Quantum Max Cut on a ring of 5 diamonds, with weights

On 15 qubits, hᵢⱼ = (1 − SWAPᵢⱼ)/2 projects on a singlet. Bound the top eigenvalue λ of Σ w hᵢⱼ over the 25 edges:
w = 3 on 1–2, 1–3, 1–14, 1–15, 2–4, 3–4, 4–5, 4–6, 5–7, 6–7, 7–8, 7–9, 8–10, 9–10, 10–11, 10–12, 11–13, 12–13, 13–14, 13–15
w = 2 on 2–3, 5–6, 8–9, 11–12, 14–15

Bounds are rounded outwards (lower ones down, upper ones up). Percentages come from the printed bounds, and the share of λ that the matching achieves is rounded down.

Any state's score bounds λ from below. A maximum cut, {1,4,7,10,13} | {2,3,5,6,8,9,11,12,14,15}, misses 2–3, 5–6, 8–9, 11–12, 14–15, and scores 60/2 as a product state. Singlets on the matching 1–15, 2–3, 4–6, 7–9, 8–10, 11–12, 13–14 leave 1/4 on the other edges, and score 19 + 51/4 = 31.75.

From above, a star of d edges has Σh ≤ (d+1)/2, so the positive parts of 2⟨h⟩ − 1 form a fractional matching. Its dual, yᵢ + yⱼ ≥ w with y = 2 on {1,4,7,10,13} and 1 on {2,3,5,6,8,9,11,12,14,15}, gives λ ≤ (70 + 20)/2 = 45.

Squares of Hermitian operators are nonnegative, and expand by h² = h and {hᵢⱼ, hᵢₖ} = (hᵢⱼ + hᵢₖ − hⱼₖ)/2. Images are under the 320 symmetries generated by (14 15), (5 6), (11 12), (8 9), (2 3), (2 14)(3 15)(4 13)(5 11)(6 12)(7 10) and (1 4)(5 14)(6 15)(7 13)(8 11)(9 12).
  (7 − 3(h₁,₂ + h₁,₃ + h₁,₁₄ + h₁,₁₅))² = 49 − 19.5(h₁,₂ + h₁,₃ + h₁,₁₄ + h₁,₁₅) − 4.5(h₂,₃ + h₂,₁₄ + h₂,₁₅ + h₃,₁₄ + h₃,₁₅ + h₁₄,₁₅), weight 2, 5 images
  (3 − 2(h₁,₂ + h₁,₃ + h₂,₃))² = 9 − 6(h₁,₂ + h₁,₃ + h₂,₃), weight 1, 10 images
The weighted sum is ≥ 0, with constant 5×2×49 + 10×9 = 580. Dropping non-edges, each coefficient of −h should reach 15w:
  20 edges like 1–2: 2×19.5 + 6 = 45
  2–3, 5–6, 8–9, 11–12, 14–15: 2×2×4.5 + 2×6 = 30
So λ ≤ 580/15 < 38.6667.

Diagonalization certifies 36.8191 ≤ λ ≤ 36.8192. Measured from the lower end, the stars are 22% off and these squares 5.0%. At level k of a hierarchy, a semidefinite program finds the best sum of squares of degree-k polynomials in Paulis or swaps:
  Pauli level 1 (8 moments): λ ≤ 55.0001, 49% off
  swap level 1 (126 moments): λ ≤ 37.1376, 0.87% off
  Pauli level 2 (126 moments, 0.2 s): λ ≤ 37.0422, 0.61% off

Uncertified ⟨h⟩ at swap level 1 (in brackets, the top eigenstate), for one edge of each symmetry class: 0.59 (0.61) on 1–2, 0.17 (0.00) on 2–3.

Total spin 15/2 scores 0. For each lower total spin S, the top eigenvalue, and its bound from swap level 1 with ⟨hS²⟩ = S(S+1)⟨h⟩ imposed:
  S = 13/2, irrep [14,1], dimension 15 − 1 = 14: 9; bound 9.204
  S = 11/2, irrep [13,2], dimension 105 − 15 = 90: 17.554; bound 18.402
  S = 9/2, irrep [12,3], dimension 455 − 105 = 350: 25.174; bound 26.504
  S = 7/2, irrep [11,4], dimension 1365 − 455 = 910: 31.522; bound 32.776
  S = 5/2, irrep [10,5], dimension 3003 − 1365 = 1638: 36.819; bound 37.078
  S = 3/2, irrep [9,6], dimension 5005 − 3003 = 2002: 35.812; bound 36.934
  S = 1/2, irrep [8,7], dimension 6435 − 5005 = 1430: 35.145; bound 36.379
Only S = 3/2 and 5/2 have bounds reaching λ.

By the printed squares alone, the matching achieves 31.75/38.6667 ≥ 82.1% of λ.